Two fermions and an impurity in a one-dimensional trap

Two identical fermions A of mass 1 and an atom B of mass 3 move on a continuous line, each in a harmonic trap with ħ = ω = 1. Pairs repel by gδ(x − x′), with g(AB) = 5. E is the lowest level of odd parity of the internal motion, without the centre of mass's ½.

Bounds are rounded outwards (lower ones down, upper ones up). Gaps come from the printed numbers.

In mass-scaled coordinates this is a plane oscillator, where a pair of reduced mass μ makes a δ line of strength γ = g√μ: 5√(3/4) = 4.3301 for AB. Each ordering fills a wedge of angle φ, with cos²φ = (1/2) × (3/4)/1² = 3/8 (52.24°) for AAB and cos²φ = (3/4) × (3/4)/3² = 1/16 (75.52°) for ABA. Free levels are 2, 4, 4, 6, 6, 6, 8, 8, …, and hard cores on all three pairs give 1 + 180°/75.52° in ABA, so 2 ≤ E ≤ 3.384.

In the free state with (0, 1) quanta along and across AA, √π V = 2 × 4.3301 × 5/8 ≈ 5.413, so first order estimates 2 + 5.413/√π = 5.054, beyond even the hard-core value.

Weinstein weakens each line by letting it act on only n Hermite modes. With G their free resolvent, each negative eigenvalue of 1/γ + G(ε) is a level lifted above ε. Take ε = 3.04 and the mode x exp(−x²/2), which leaves 1.54 for the motion across. On one line G = Γ(−0.52)/2Γ(−0.02) = 0.0351. Between lines whose directions differ by θ, √π G = Σⱼ C(2j, j) 4⁻ʲ cos²ʲ⁻¹θ (cos²θ − 2j sin²θ)/(2j + 2 − ε):
AB and the other AB, θ = 180° − 75.52°: −√(1/16) × [−1/1.04 − (29/32)/0.96 − (177/2048)/2.96 − 0.00679/4.96 − 0.000497/6.96 + …], so the whole series gives G = 0.2731.
On the normalized difference of the AB modes, 1/γ + G = 0.2309 + 0.0351 − 0.2731 ≈ −0.0071. Of one free level under 3.04, none can stay, so E ≥ 3.04. At 3.09, 0.035 lifts zero of one, too few.

Rayleigh–Ritz with polynomials in each wedge's polar coordinates gives upper bounds. Gaps are relative to the shift from 2, about 1.06.
n | trial functions | lower | upper | gap | time
1 | hard cores | 3.04 | 3.39 | 33% | 40 ms
2 | 12 | 3.0629 | 3.0657 | 0.26% | 40 ms
4 | 40 | 3.06421 | 3.06442 | 0.020% | 50 ms
8 | 84 | 3.064377 | 3.064408 | 0.0029% | 60 ms
16 | 180 | 3.0644024 | 3.0644074 | 0.00047% | 90 ms
32 | 288 | 3.06440649 | 3.06440731 | 7.7×10⁻⁵% | 0.15 s
So 3.06440649 ≤ E ≤ 3.06440731.

The same methods enclose the other low levels of this symmetry.
level | free | bounds (lower at n = 8) | all cores hard
second | 4 | [4.256482, 4.256486] | 1 + 180°/52.24° ≈ 4.446 in AAB
third | 4 | [5.00514, 5.00526] | 3 + 180°/75.52° ≈ 5.383 in ABA
fourth | 6 | [6.234984, 6.235001] | 3 + 180°/52.24° ≈ 6.446 in AAB
fifth | 6 | [6.95708, 6.95736] | 5 + 180°/75.52° ≈ 7.383 in ABA
sixth | 6 | [7.301838, 7.301840] | 1 + 360°/52.24° ≈ 7.891 in AAB

Scaling all couplings:
g(AB) | lower at n = 16 | upper
0.5 | 2.2660163 | 2.2660165
2.5 | 2.8227667 | 2.8227692
10 | 3.2187126 | 3.2187198
50 | 3.3506599 | 3.3506698